# Completing a square for each off-diagonal term: one C–Cl σ bond and one lone pair of the molecule CH₃ClS (SMILES SCCl) with its C–Cl bond stretched to 2.10 Å

The molecule CH₃ClS (SMILES SCCl), with its C–Cl bond stretched from 1.79 to 2.10 Å. We keep 4 electrons in 3 localized RHF/def2-SVP orbitals, and freeze the other 38. Filled in the mean field: 1 = s(Cl), 2 = σ(C–Cl). Empty: 3 = σ*(C–Cl). Only the repulsion integrals that round to at least 20 millihartree in size are kept, and the mean field of the others is included in h.

H = Σ h_pq E_pq + ½ Σ (pq|rs) (E_pq E_rs − δ_qr E_ps), where E_pq = a†_p↑ a_q↑ + a†_p↓ a_q↓. It is defined by these rounded integrals, in units of 10 millihartree, with h_pq = h_qp and (pq|rs) = (qp|rs) = (rs|pq). Any others are zero.
h11 = −233, h22 = −188, h33 = −129, h12 = −22, h13 = 7, h23 = 22
(11|11) = 60, (11|22) = 41, (11|33) = 35, (22|22) = 52, (22|33) = 46, (33|33) = 50
(12|12) = 5, (13|13) = 4, (23|23) = 13
(11|12) = −2, (11|13) = 3, (11|23) = −12, (22|12) = 5, (22|13) = −5, (22|23) = −2, (33|12) = 3, (33|13) = −4, (33|23) = 6
(12|13) = −4

Proved bounds are rounded outwards, the gaps between them come from the printed numbers, and a number after “at most” is rounded up. Means, estimates and other approximate numbers below are rounded one at a time, so a list of them can miss its exact total in the last digit, and one that shows as zero may just be small. The bounds and gains that are used to compare choices come from unrounded coefficients, so a proof with rounded ones can differ from them. Choices that are combined are tuned again together, so their gains do not simply add.

The aim is to bound the lowest energy E with two up and two down electrons from below, by using the Cauchy–Schwarz inequality to trade every term that moves electrons for terms that only count them.

## A trial state

H is small enough to diagonalize numerically, so we use the ground state and its energy to choose a short trial state, allowing up to nine configurations and 30 determinants in all. For an upper bound, mix these configurations, where |↑↓2⟩ means a†_1↑ a†_2↓ a†_3↑ a†_3↓ acting on the vacuum, and so on:
φ1 = |220⟩
φ2 = |202⟩
φ3 = |↑↓2⟩ − |↓↑2⟩
φ4 = |022⟩
φ5 = |2↑↓⟩ − |2↓↑⟩
The determinant |220⟩ has the energy −2·233 − 2·188 + 60 + 52 + 4·41 − 2·5 = −576. By the Slater–Condon rules, the lower triangle of ⟨φi|H + 576|φj⟩ is
φ1: 0
φ2: 13, 94
φ3: 0, −36, 276
φ4: 4, 5, −22, 202
φ5: 0, 16, −2, 8, 110
Take ψ = 50 φ1 − 7 φ2 − φ3 − φ4 + φ5. Then ⟨ψ|H + 576|ψ⟩ = −5020 and ⟨ψ|ψ⟩ = 2554, so E ≤ −576 − 5020/2554 ≤ −577.96.

## The terms to pay for

Write a1 = a_1↑ and b1 = a_1↓, x1 = a1†a1 and y1 = b1†b1 for their occupations, x1′ = 1 − x1, and so on. Let D be the part of H that is diagonal in these occupations. The ground state can be taken even or odd under reversing all spins. Then a term and its mirror image have the same mean, so we add their coefficients, and we average over each determinant and its mirror image. Measured from −576, D has the values
|220⟩ 0, |2↑↓⟩ 42, |↑2↓⟩ 81, |202⟩ 94, |↑↓2⟩ 133, |022⟩ 202

The amplitude of a single hop can depend on the other occupations. Wherever the hop can act, we can rewrite it by using x + x′ = 1 and the fixed numbers of electrons: the x′ add up to 1 and the y′ add up to 1. We choose the form whose pieces will be cheapest, which usually means factors that are rarely 1 in ψ:
a2†a1: −44 − 4 y1 + 10 y2 + 6 x3 + 6 y3 becomes −22 y1′ − 36 y2′ − 32 y3′
a3†a1: 14 + 6 y1 − 10 x2 − 10 y2 − 8 y3 becomes −14 y1′ + 2 y2′
a3†a2: 44 − 16 x1 − 24 y1 − 4 y2 + 12 y3 becomes 36 y1′ + 16 y2′

The rest of H is then Σ t (X + X†), with these terms.

| term | X | t | 2t ⟨X⟩ in ψ |
| --- | --- | --- | --- |
| 1 | a1†b2†b1a2 | 5 | 0.00 |
| 2 | a1†b3†b1a2 | −8 | 0.00 |
| 3 | a1†b3†b1a3 | 4 | 0.00 |
| 4 | a2†b2†b1a1 | 5 | 0.03 |
| 5 | a2†b3†b1a1 | −8 | −0.01 |
| 6 | a2†b3†b2a3 | 13 | 0.01 |
| 7 | a3†b3†b1a1 | 4 | −0.16 |
| 8 | a3†b3†b2a2 | 13 | −3.56 |
| 9 | y1′a2†a1 | −22 | −0.02 |
| 10 | y2′a2†a1 | −36 | −0.20 |
| 11 | y3′a2†a1 | −32 | 0.00 |
| 12 | y1′a3†a1 | −14 | 0.00 |
| 13 | y2′a3†a1 | 2 | 0.00 |
| 14 | y1′a3†a2 | 36 | 0.00 |
| 15 | y2′a3†a2 | 16 | −0.09 |

## Choosing how to factor each term

If X = ±A†B, and α and β are positive with αβ ≥ t², then
α A†A + β B†B + t (X + X†) = (αA ± tB)†(αA ± tB)/α + (β − t²/α) B†B ≥ 0.
So the term can be traded for −α A†A − β B†B, which is diagonal. In a state where these two have the means p and q, the best ratio is α/β = q/p, and the trade costs 2|t| √(pq). We want the factoring with the smallest pq, among those with at most two fermion operators in each factor. To estimate p and q, use ψ, adding 0.001 to the probability of every determinant, without normalizing again, so that none is free.

Term 7, a3†b3†b1a1:
(b3a3)†(b1a1): ⟨x3y3⟩ ≈ 0.0244 and ⟨x1y1⟩ ≈ 1.0028, which costs about 1.25
−(b1†a3)†(b3†a1): ⟨x3y1′⟩ ≈ 0.0028 and ⟨x1y3′⟩ ≈ 0.9812, which costs about 0.42
(a1†a3)†(b3†b1): ⟨x1′x3⟩ ≈ 0.0038 and ⟨y1y3′⟩ ≈ 0.9822, which costs about 0.49
(b1†b3)†(a3†a1): ⟨y1′y3⟩ ≈ 0.0038 and ⟨x1x3′⟩ ≈ 0.9822, which costs about 0.49
−(a1†b3)†(a3†b1): ⟨x1′y3⟩ ≈ 0.0028 and ⟨x3′y1⟩ ≈ 0.9812, which costs about 0.42
(a1†b1†)†(a3†b3†): ⟨x1′y1′⟩ ≈ 0.0014 and ⟨x3′y3′⟩ ≈ 0.9799, which costs about 0.30
Take (a1†b1†)†(a3†b3†).

Term 8, a3†b3†b2a2:
(b3a3)†(b2a2): ⟨x3y3⟩ ≈ 0.02436 and ⟨x2y2⟩ ≈ 0.98325, which costs about 4.02
−(b2†a3)†(b3†a2): ⟨x3y2′⟩ ≈ 0.0216 and ⟨x2y3′⟩ ≈ 0.9809, which costs about 3.78
(a2†a3)†(b3†b2): ⟨x2′x3⟩ ≈ 0.023 and ⟨y2y3′⟩ ≈ 0.982, which costs about 3.91
(b2†b3)†(a3†a2): ⟨y2′y3⟩ ≈ 0.023 and ⟨x2x3′⟩ ≈ 0.982, which costs about 3.91
−(a2†b3)†(a3†b2): ⟨x2′y3⟩ ≈ 0.0216 and ⟨x3′y2⟩ ≈ 0.9809, which costs about 3.78
(a2†b2†)†(a3†b3†): ⟨x2′y2′⟩ ≈ 0.0202 and ⟨x3′y3′⟩ ≈ 0.9799, which costs about 3.66
Take (a2†b2†)†(a3†b3†).

Term 10, y2′a2†a1:
(b2†a2)†(b2†a1): ⟨x2y2′⟩ ≈ 0.0028 and ⟨x1y2′⟩ ≈ 0.0216, which costs about 0.56
−(a1†b2†)†(a2†b2†): ⟨x1′y2′⟩ ≈ 0.0014 and ⟨x2′y2′⟩ ≈ 0.0202, which costs about 0.38
(y2′)†(a2†a1): ⟨y2′⟩ ≈ 0.02297 and ⟨x1x2′⟩ ≈ 0.02297, which costs about 1.65
(a1†a2)†(y2′): ⟨x1′x2⟩ ≈ 0.0038 and ⟨y2′⟩ ≈ 0.0230, which costs about 0.67
Take −(a1†b2†)†(a2†b2†).

Term 14, y1′a3†a2:
(b1†a3)†(b1†a2): ⟨x3y1′⟩ ≈ 0.0028 and ⟨x2y1′⟩ ≈ 0.0024, which costs about 0.19
−(a2†b1†)†(a3†b1†): ⟨x2′y1′⟩ ≈ 0.00139 and ⟨x3′y1′⟩ ≈ 0.00100, which costs about 0.08
(y1′)†(a3†a2): ⟨y1′⟩ ≈ 0.00378 and ⟨x2x3′⟩ ≈ 0.98225, which costs about 4.39
(a2†a3)†(y1′): ⟨x2′x3⟩ ≈ 0.0230 and ⟨y1′⟩ ≈ 0.0038, which costs about 0.67
Take −(a2†b1†)†(a3†b1†).

## Balancing the squares

Factor the other terms by the same rule. The bound will be the lowest value of what is left of D, so no determinant may be lowered too far. Each proof is tuned with a small margin for rounding and a slight preference for small α and β, which can lower its bound a little. With the ratios that suit ψ, |2↑↓⟩ would be left at about −20.0. Shifting the ratios numerically, to make the lowest value as high as possible, gives these.

| term | t | X | α A†A | β B†B | slack in ψ |
| --- | --- | --- | --- | --- | --- |
| 1 | 5 | (a2†b1†)†(a1†b2†) | 5 x2′y1′ | 5 x1′y2′ | 0.01 |
| 2 | −8 | (a2†b1†)†(a1†b3†) | 6.22 x2′y1′ | 10.3 x1′y3′ | 0.00 |
| 3 | 4 | (a3†b1†)†(a1†b3†) | 4 x3′y1′ | 4 x1′y3′ | 0.00 |
| 4 | 5 | (a1†b1†)†(a2†b2†) | 25.9 x1′y1′ | 0.97 x2′y2′ | 0.06 |
| 5 | −8 | (a1†b1†)†(a2†b3†) | 14.9 x1′y1′ | 4.3 x2′y3′ | 0.00 |
| 6 | 13 | (a3†b2†)†(a2†b3†) | 13 x3′y2′ | 13 x2′y3′ | 0.02 |
| 7 | 4 | (a1†b1†)†(a3†b3†) | 131 x1′y1′ | 0.13 x3′y3′ | 0.02 |
| 8 | 13 | (a2†b2†)†(a3†b3†) | 82.6 x2′y2′ | 2.05 x3′y3′ | 0.03 |
| 9 | −22 | −(a1†b1†)†(a2†b1†) | 20.78 x1′y1′ | 23.3 x2′y1′ | 0.00 |
| 10 | −36 | −(a1†b2†)†(a2†b2†) | 198 x1′y2′ | 6.55 x2′y2′ | 0.01 |
| 11 | −32 | −(a1†b3†)†(a2†b3†) | 81.9 x1′y3′ | 12.51 x2′y3′ | 0.00 |
| 12 | −14 | −(a1†b1†)†(a3†b1†) | 10.27 x1′y1′ | 19.1 x3′y1′ | 0.00 |
| 13 | 2 | −(a1†b2†)†(a3†b2†) | 3.97 x1′y2′ | 1.01 x3′y2′ | 0.00 |
| 14 | 36 | −(a2†b1†)†(a3†b1†) | 27.94 x2′y1′ | 46.4 x3′y1′ | 0.01 |
| 15 | 16 | −(a2†b2†)†(a3†b2†) | 5.78 x2′y2′ | 44.3 x3′y2′ | 0.04 |

What is left of D is
|220⟩ −2.18, |2↑↓⟩ −2.06, |↑2↓⟩ −1.85, |202⟩ −1.9, |↑↓2⟩ −1.715, |022⟩ −0.85
Its lowest value gives E ≥ −576 − 2.18 = −578.18. That is at most 0.22 below the upper bound. The slacks in the table account for 0.20, and determinants that are left above the lowest for 0.01. Rounding accounts for the remaining 0.01.

## Looking for better squares

No ratios can do much better with these squares, because they can't rule out a mixture of determinants with about these probabilities, each including its mirror image, in which the terms lower the energy by as much as the squares allow:
|220⟩ 0.967, |2↑↓⟩ 0.0061, |↑2↓⟩ 0.00093, |202⟩ 0.024, |↑↓2⟩ 0.0016, |022⟩ 0.00088
These are rounded, and any under 0.000001 are left out, so they may not add up to exactly 1.

A new square can help only if it rules that mixture out.
- Another factoring can help only if its pq is smaller for the mixture.
- Putting 1 = a†a + aa† between A† and B, for any spin orbital, gives factors with one more fermion operator, which lower fewer determinants.
- A square of two products lets its term lower the energy, whatever its sign in ψ. If the term doesn't really lower the energy, add a third product that cancels the other two on ψ. Its cross terms change other terms' coefficients.

For each term, we scan all the other factorings, and all the ways to insert 1 just once in its present factoring, to find which cost least for the mixture. We also scan the terms' factors for a third product that cancels well. The candidates are the most promising few of each kind, judged by their costs and by the terms' signs in ψ.

With the best unrounded ratios, the squares so far give about −578.16. Here are the candidates that the scan picks, with costs from the unrounded probabilities, and each with the rise from that when all the ratios are balanced again (computed, not proved).
1. Factor some of term 1 as (b1†b2)†(a1†a2). Its cost for the mixture goes from 0.01 to 0.02. Rise: 0.00.
2. Factor some of term 3 as −(b1†a1)†(b3†a3). Its cost for the mixture goes from 0.00 to 0.02. Rise: 0.00.
3. Square a1†b1† + a2†b2† + 0.16 a3†b3† for term 4. That term's full cost for the mixture is 0.05, and it contributes 0.03 in ψ. Rise: 0.08.
4. Square a3†b2† + a2†b3† − 2 a1†b1† for term 6. That term's full cost for the mixture is 0.08, and it contributes 0.01 in ψ. Rise: 0.02.
5. Square a1†b3† + a2†b3† − a1†b1† for term 11. That term's full cost for the mixture is 0.08, and it contributes 0.00 in ψ. Rise: 0.00.
We add them in turn, largest rise first, and keep up to four that each gain more than 0.03 plus 6% of the gap to the upper bound, both alone and on top of those already kept. If together they close less than 15% of that gap, we keep none.
Take candidate 3, for a bound of about −578.08.

We scan again, and try five candidates, but none adds enough to keep. The best would raise the bound by about 0.01 (computed, not proved).

## The improved proof

With |A|² = A†A, subtract
5|a1†b1† + a2†b2† + 0.16 a3†b3†|², which takes 5 x1′y1′ + 5 x2′y2′ + 0.128 x3′y3′ from D
That leaves t = 0 for term 4, t = 3.2 for term 7 and t = 12.2 for term 8.

| term | t | X | α A†A | β B†B | slack in ψ |
| --- | --- | --- | --- | --- | --- |
| 1 | 5 | (a2†b1†)†(a1†b2†) | 5 x2′y1′ | 5 x1′y2′ | 0.01 |
| 2 | −8 | (a2†b1†)†(a1†b3†) | 6.1 x2′y1′ | 10.5 x1′y3′ | 0.00 |
| 3 | 4 | (a3†b1†)†(a1†b3†) | 4 x3′y1′ | 4 x1′y3′ | 0.00 |
| 5 | −8 | (a1†b1†)†(a2†b3†) | 19.1 x1′y1′ | 3.36 x2′y3′ | 0.00 |
| 6 | 13 | (a3†b2†)†(a2†b3†) | 13 x3′y2′ | 13 x2′y3′ | 0.02 |
| 7 | 3.2 | (a1†b1†)†(a3†b3†) | 140 x1′y1′ | 0.08 x3′y3′ | 0.01 |
| 8 | 12.2 | (a2†b2†)†(a3†b3†) | 78.8 x2′y2′ | 1.89 x3′y3′ | 0.02 |
| 9 | −22 | −(a1†b1†)†(a2†b1†) | 26.3 x1′y1′ | 18.41 x2′y1′ | 0.00 |
| 10 | −36 | −(a1†b2†)†(a2†b2†) | 203 x1′y2′ | 6.39 x2′y2′ | 0.00 |
| 11 | −32 | −(a1†b3†)†(a2†b3†) | 84.2 x1′y3′ | 12.17 x2′y3′ | 0.00 |
| 12 | −14 | −(a1†b1†)†(a3†b1†) | 12.73 x1′y1′ | 15.4 x3′y1′ | 0.00 |
| 13 | 2 | −(a1†b2†)†(a3†b2†) | 3.98 x1′y2′ | 1.01 x3′y2′ | 0.00 |
| 14 | 36 | −(a2†b1†)†(a3†b1†) | 27.29 x2′y1′ | 47.5 x3′y1′ | 0.01 |
| 15 | 16 | −(a2†b2†)†(a3†b2†) | 5.64 x2′y2′ | 45.4 x3′y2′ | 0.04 |

What is left of D is
|220⟩ −2.098, |2↑↓⟩ −1.97, |↑2↓⟩ −1.8, |202⟩ −1.83, |↑↓2⟩ −1.39, |022⟩ −1.13
Its lowest value gives E ≥ −576 − 2.098 = −578.098. That is at most 0.14 below the upper bound. The slacks in the table account for 0.11, the squares of three products for 0.00, and determinants that are left above the lowest for 0.01. Rounding accounts for the remaining 0.02.

## Result

So, rounding outwards, −578.10 ≤ E ≤ −577.96 is proved for this Hamiltonian. The window is 0.14 wide (about 1.4 millihartree), against the 1.96 by which the upper bound lies below the lowest determinant. Diagonalizing in floating point gives E ≈ −577.99, which isn't part of the proof.

# The same method for 4 electrons in 3 orbitals of the molecule CH₃ClS (SMILES SCCl) with its C–Cl bond stretched to 4.35 Å

The molecule CH₃ClS (SMILES SCCl), with its C–Cl bond stretched from 1.79 to 4.35 Å. Bond lengths in Å: S–C 1.81. We keep 4 electrons in 3 localized RHF/def2-SVP orbitals, and freeze the other 38. Filled in the mean field: 1 = s(Cl), 2 = σ(C–Cl). Empty: 3 = σ*(S–C–Cl).

H = Σ h_pq E_pq + ½ Σ (pq|rs) (E_pq E_rs − δ_qr E_ps), where E_pq = a†_p↑ a_q↑ + a†_p↓ a_q↓. It is defined by these rounded integrals, in units of 10 millihartree, with h_pq = h_qp and (pq|rs) = (qp|rs) = (rs|pq). Any others are zero.
h11 = −224, h22 = −144, h33 = −78, h12 = −2, h13 = 1, h23 = 33
(11|11) = 57, (11|22) = 44, (11|33) = 19, (22|22) = 39, (22|33) = 24, (33|33) = 42
(12|12) = 9, (13|13) = 2, (23|23) = 10
(11|12) = −1, (11|23) = −14, (22|12) = 1, (22|23) = −8, (33|12) = 1, (33|13) = −1, (33|23) = 10
(12|13) = −4

The aim is to bound the lowest energy E with two up and two down electrons from below, by using the Cauchy–Schwarz inequality to trade every term that moves electrons for terms that only count them.

## A trial state

H is small enough to diagonalize numerically, so we use the ground state and its energy to choose a short trial state, allowing up to nine configurations and 30 determinants in all. For an upper bound, mix these configurations, where |2↑↓⟩ means a†_1↑ a†_1↓ a†_2↑ a†_3↓ acting on the vacuum, and so on:
φ1 = |220⟩
φ2 = |202⟩
φ3 = |2↑↓⟩ − |2↓↑⟩
φ4 = |↑2↓⟩ − |↓2↑⟩
The determinant |220⟩ has the energy −2·224 − 2·144 + 57 + 39 + 4·44 − 2·9 = −482. By the Slater–Condon rules, the lower triangle of ⟨φi|H + 482|φj⟩ is
φ1: 0
φ2: 10, 49
φ3: 2, 38, 36
φ4: 2, 0, 2, 138
Take ψ = 50 φ1 − 21 φ2 + 17 φ3 − φ4. Then ⟨ψ|H + 482|ψ⟩ = −12849 and ⟨ψ|ψ⟩ = 3521, so E ≤ −482 − 12849/3521 ≤ −485.64.

## The terms to pay for

The ground state can be taken even or odd under reversing all spins. Then a term and its mirror image have the same mean, so we add their coefficients, and we average over each determinant and its mirror image. Measured from −482, D has the values
|220⟩ 0, |2↑↓⟩ 8, |202⟩ 49, |↑2↓⟩ 67, |↑↓2⟩ 118, |022⟩ 195

The amplitude of a single hop can depend on the other occupations. Wherever the hop can act, we can rewrite it by using x + x′ = 1 and the fixed numbers of electrons: the x′ add up to 1 and the y′ add up to 1. We choose the form whose pieces will be cheapest, which usually means factors that are rarely 1 in ψ:
a2†a1: −4 − 2 y1 + 2 y2 + 2 x3 + 2 y3 becomes 2 y1′ − 2 y2′ − 2 y3′
a3†a1: 2 − 2 y3 becomes 2 y3′
a3†a2: 66 − 20 x1 − 28 y1 − 16 y2 + 20 y3 becomes 50 y1′ + 38 y2′ + 2 y3′

The rest of H is then Σ t (X + X†), with these terms.

| term | X | t | 2t ⟨X⟩ in ψ |
| --- | --- | --- | --- |
| 1 | a1†b2†b1a2 | 9 | 0.00 |
| 2 | a1†b3†b1a2 | −8 | 0.00 |
| 3 | a1†b3†b1a3 | 2 | 0.00 |
| 4 | a2†b2†b1a1 | 9 | 0.00 |
| 5 | a2†b3†b1a1 | −8 | 0.00 |
| 6 | a2†b3†b2a3 | 10 | 1.64 |
| 7 | a3†b3†b1a1 | 2 | 0.00 |
| 8 | a3†b3†b2a2 | 10 | −5.96 |
| 9 | y1′a2†a1 | 2 | 0.00 |
| 10 | y2′a2†a1 | −2 | 0.00 |
| 11 | y3′a2†a1 | −2 | −0.02 |
| 12 | y3′a3†a1 | 2 | −0.06 |
| 13 | y1′a3†a2 | 50 | 0.00 |
| 14 | y2′a3†a2 | 38 | −7.71 |
| 15 | y3′a3†a2 | 2 | 0.97 |

## Choosing how to factor each term

Term 5, a2†b3†b1a1:
(b3a2)†(b1a1): ⟨x2y3⟩ ≈ 0.0864 and ⟨x1y1⟩ ≈ 1.0034, which costs about 4.71
−(b1†a2)†(b3†a1): ⟨x2y1′⟩ ≈ 0.0023 and ⟨x1y3′⟩ ≈ 0.7941, which costs about 0.68
(a1†a2)†(b3†b1): ⟨x1′x2⟩ ≈ 0.0033 and ⟨y1y3′⟩ ≈ 0.7954, which costs about 0.82
(b1†b3)†(a2†a1): ⟨y1′y3⟩ ≈ 0.0033 and ⟨x1x2′⟩ ≈ 0.2103, which costs about 0.42
−(a1†b3)†(a2†b1): ⟨x1′y3⟩ ≈ 0.002 and ⟨x2′y1⟩ ≈ 0.209, which costs about 0.33
(a1†b1†)†(a2†b3†): ⟨x1′y1′⟩ ≈ 0.001 and ⟨x2′y3′⟩ ≈ 0.083, which costs about 0.15
Take (a1†b1†)†(a2†b3†).

Term 8, a3†b3†b2a2:
(b3a3)†(b2a2): ⟨x3y3⟩ ≈ 0.1292 and ⟨x2y2⟩ ≈ 0.7146, which costs about 6.08
−(b2†a3)†(b3†a2): ⟨x3y2′⟩ ≈ 0.1272 and ⟨x2y3′⟩ ≈ 0.7123, which costs about 6.02
(a2†a3)†(b3†b2): ⟨x2′x3⟩ ≈ 0.2103 and ⟨y2y3′⟩ ≈ 0.7954, which costs about 8.18
(b2†b3)†(a3†a2): ⟨y2′y3⟩ ≈ 0.2103 and ⟨x2x3′⟩ ≈ 0.7954, which costs about 8.18
−(a2†b3)†(a3†b2): ⟨x2′y3⟩ ≈ 0.1272 and ⟨x3′y2⟩ ≈ 0.7123, which costs about 6.02
(a2†b2†)†(a3†b3†): ⟨x2′y2′⟩ ≈ 0.126 and ⟨x3′y3′⟩ ≈ 0.711, which costs about 5.99
Take (a2†b2†)†(a3†b3†).

Term 13, y1′a3†a2:
(b1†a3)†(b1†a2): ⟨x3y1′⟩ ≈ 0.0020 and ⟨x2y1′⟩ ≈ 0.0023, which costs about 0.21
−(a2†b1†)†(a3†b1†): ⟨x2′y1′⟩ ≈ 0.0010 and ⟨x3′y1′⟩ ≈ 0.0013, which costs about 0.11
(y1′)†(a3†a2): ⟨y1′⟩ ≈ 0.00328 and ⟨x2x3′⟩ ≈ 0.79539, which costs about 5.11
(a2†a3)†(y1′): ⟨x2′x3⟩ ≈ 0.2103 and ⟨y1′⟩ ≈ 0.0033, which costs about 2.63
Take −(a2†b1†)†(a3†b1†).

Term 14, y2′a3†a2:
(b2†a3)†(b2†a2): ⟨x3y2′⟩ ≈ 0.1272 and ⟨x2y2′⟩ ≈ 0.0841, which costs about 7.86
−(a2†b2†)†(a3†b2†): ⟨x2′y2′⟩ ≈ 0.1262 and ⟨x3′y2′⟩ ≈ 0.0831, which costs about 7.78
(y2′)†(a3†a2): ⟨y2′⟩ ≈ 0.21033 and ⟨x2x3′⟩ ≈ 0.79539, which costs about 31.09
(a2†a3)†(y2′): ⟨x2′x3⟩ ≈ 0.2103 and ⟨y2′⟩ ≈ 0.2103, which costs about 15.98
Take −(a2†b2†)†(a3†b2†).

## Balancing the squares

Factor the other terms by the same rule. With the ratios that suit ψ, |022⟩ would be left at about −34.4. Shifting the ratios numerically, to make the lowest value as high as possible, gives these.

| term | t | X | α A†A | β B†B | slack in ψ |
| --- | --- | --- | --- | --- | --- |
| 1 | 9 | (a2†b1†)†(a1†b2†) | 9 x2′y1′ | 9 x1′y2′ | 0.00 |
| 2 | −8 | (a2†b1†)†(a1†b3†) | 12.1 x2′y1′ | 5.29 x1′y3′ | 0.00 |
| 3 | 2 | (a3†b1†)†(a1†b3†) | 2 x3′y1′ | 2 x1′y3′ | 0.00 |
| 4 | 9 | (a1†b1†)†(a2†b2†) | 84.5 x1′y1′ | 0.96 x2′y2′ | 0.12 |
| 5 | −8 | (a1†b1†)†(a2†b3†) | 109 x1′y1′ | 0.59 x2′y3′ | 0.05 |
| 6 | 10 | (a3†b2†)†(a2†b3†) | 10 x3′y2′ | 10 x2′y3′ | 3.28 |
| 7 | 2 | (a1†b1†)†(a3†b3†) | 15 x1′y1′ | 0.27 x3′y3′ | 0.19 |
| 8 | 10 | (a2†b2†)†(a3†b3†) | 8.34 x2′y2′ | 12 x3′y3′ | 3.60 |
| 9 | 2 | −(a1†b1†)†(a2†b1†) | 0.46 x1′y1′ | 8.7 x2′y1′ | 0.00 |
| 10 | −2 | −(a1†b2†)†(a2†b2†) | 81 x1′y2′ | 0.05 x2′y2′ | 0.01 |
| 11 | −2 | −(a1†b3†)†(a2†b3†) | 78 x1′y3′ | 0.06 x2′y3′ | 0.01 |
| 12 | 2 | −(a1†b3†)†(a3†b3†) | 44 x1′y3′ | 0.1 x3′y3′ | 0.03 |
| 13 | 50 | −(a2†b1†)†(a3†b1†) | 76 x2′y1′ | 32.9 x3′y1′ | 0.01 |
| 14 | 38 | −(a2†b2†)†(a3†b2†) | 55.4 x2′y2′ | 26.07 x3′y2′ | 1.37 |
| 15 | 2 | −(a2†b3†)†(a3†b3†) | 1.14 x2′y3′ | 3.52 x3′y3′ | 3.56 |

What is left of D is
|220⟩ −15.89, |2↑↓⟩ −15.93, |202⟩ −15.75, |↑2↓⟩ −15.095, |↑↓2⟩ 20.1, |022⟩ −13.96
Its lowest value gives E ≥ −482 − 15.93 = −497.93. That is at most 12.29 below the upper bound. The slacks in the table account for 12.23, and determinants that are left above the lowest for 0.05. Rounding accounts for the remaining 0.01.

## Looking for better squares

No ratios can do much better with these squares, because they can't rule out a mixture of determinants with about these probabilities, each including its mirror image, in which the terms lower the energy by as much as the squares allow:
|220⟩ 0.116, |2↑↓⟩ 0.715, |202⟩ 0.167, |↑2↓⟩ 0.00040, |↑↓2⟩ 0.000095, |022⟩ 0.0019
These are rounded, and any under 0.000001 are left out, so they may not add up to exactly 1.

With the best unrounded ratios, the squares so far give about −497.88. Here are the candidates that the scan picks, with costs from the unrounded probabilities, and each with the rise from that when all the ratios are balanced again (computed, not proved).
1. Square a3†b2† + a2†b3† − 1.6 a2†b2† for term 6. That term's full cost for the mixture is 7.15, and it contributes 1.64 in ψ. Rise: 9.61.
2. Square a2†b2† + a3†b3† + 1.7 a2†b3† for term 8. That term's full cost for the mixture is 2.78, and it contributes −5.96 in ψ. Rise: 0.00.
3. Factor some of term 9 as (b1†a2)†(b1†a1). Its cost for the mixture goes from 0.00 to 0.00. Rise: 0.00.
4. Square a2†b2† − a3†b2† − 0.24 a2†b3† for term 14. That term's full cost for the mixture is 18.58, and it contributes −7.71 in ψ. Rise: 4.74.
5. Factor some of term 15 as (b3†a3)†(b3†a2). Its cost for the mixture goes from 0.81 to 0.81. Rise: 0.00.
Take candidate 1, for a bound of about −488.27.

We scan again, and try five candidates, but none adds enough to keep. The best would raise the bound by about 0.03 (computed, not proved).

## The improved proof

With |A|² = A†A, subtract
10|a3†b2† + a2†b3† − 1.6 a2†b2†|², which takes 10 x3′y2′ + 10 x2′y3′ + 25.6 x2′y2′ from D
That leaves t = 0 for term 6 and t = 6 for term 14.

| term | t | X | α A†A | β B†B | slack in ψ |
| --- | --- | --- | --- | --- | --- |
| 1 | 9 | (a2†b1†)†(a1†b2†) | 9 x2′y1′ | 9 x1′y2′ | 0.00 |
| 2 | −8 | (a2†b1†)†(a1†b3†) | 16.1 x2′y1′ | 3.98 x1′y3′ | 0.00 |
| 3 | 2 | (a3†b1†)†(a1†b3†) | 2 x3′y1′ | 2 x1′y3′ | 0.00 |
| 4 | 9 | (a1†b1†)†(a2†b2†) | 76.4 x1′y1′ | 1.07 x2′y2′ | 0.13 |
| 5 | −8 | (a1†b1†)†(a2†b3†) | 88 x1′y1′ | 0.73 x2′y3′ | 0.06 |
| 7 | 2 | (a1†b1†)†(a3†b3†) | 34 x1′y1′ | 0.12 x3′y3′ | 0.09 |
| 8 | 10 | (a2†b2†)†(a3†b3†) | 20.5 x2′y2′ | 4.88 x3′y3′ | 0.07 |
| 9 | 2 | −(a1†b1†)†(a2†b1†) | 0.51 x1′y1′ | 7.9 x2′y1′ | 0.00 |
| 10 | −2 | −(a1†b2†)†(a2†b2†) | 67 x1′y2′ | 0.06 x2′y2′ | 0.01 |
| 11 | −2 | −(a1†b3†)†(a2†b3†) | 44 x1′y3′ | 0.1 x2′y3′ | 0.00 |
| 12 | 2 | −(a1†b3†)†(a3†b3†) | 69 x1′y3′ | 0.06 x3′y3′ | 0.01 |
| 13 | 50 | −(a2†b1†)†(a3†b1†) | 100 x2′y1′ | 25 x3′y1′ | 0.01 |
| 14 | 6 | −(a2†b2†)†(a3†b2†) | 7.84 x2′y2′ | 4.6 x3′y2′ | 0.14 |
| 15 | 2 | −(a2†b3†)†(a3†b3†) | 3.14 x2′y3′ | 1.28 x3′y3′ | 2.13 |

What is left of D is
|220⟩ −6.34, |2↑↓⟩ −6.285, |202⟩ −6.07, |↑2↓⟩ −5.99, |↑↓2⟩ 13.5, |022⟩ −3.91
Its lowest value gives E ≥ −482 − 6.34 = −488.34. That is at most 2.70 below the upper bound. The slacks in the table account for 2.65, the squares of three products for 0.00, and determinants that are left above the lowest for 0.04. Rounding accounts for the remaining 0.01.

## Result

So −488.34 ≤ E ≤ −485.64 is proved for this Hamiltonian. The window is 2.70 wide (about 27 millihartree), against the 3.64 by which the upper bound lies below the lowest determinant. Diagonalizing in floating point gives E ≈ −485.67, which isn't part of the proof.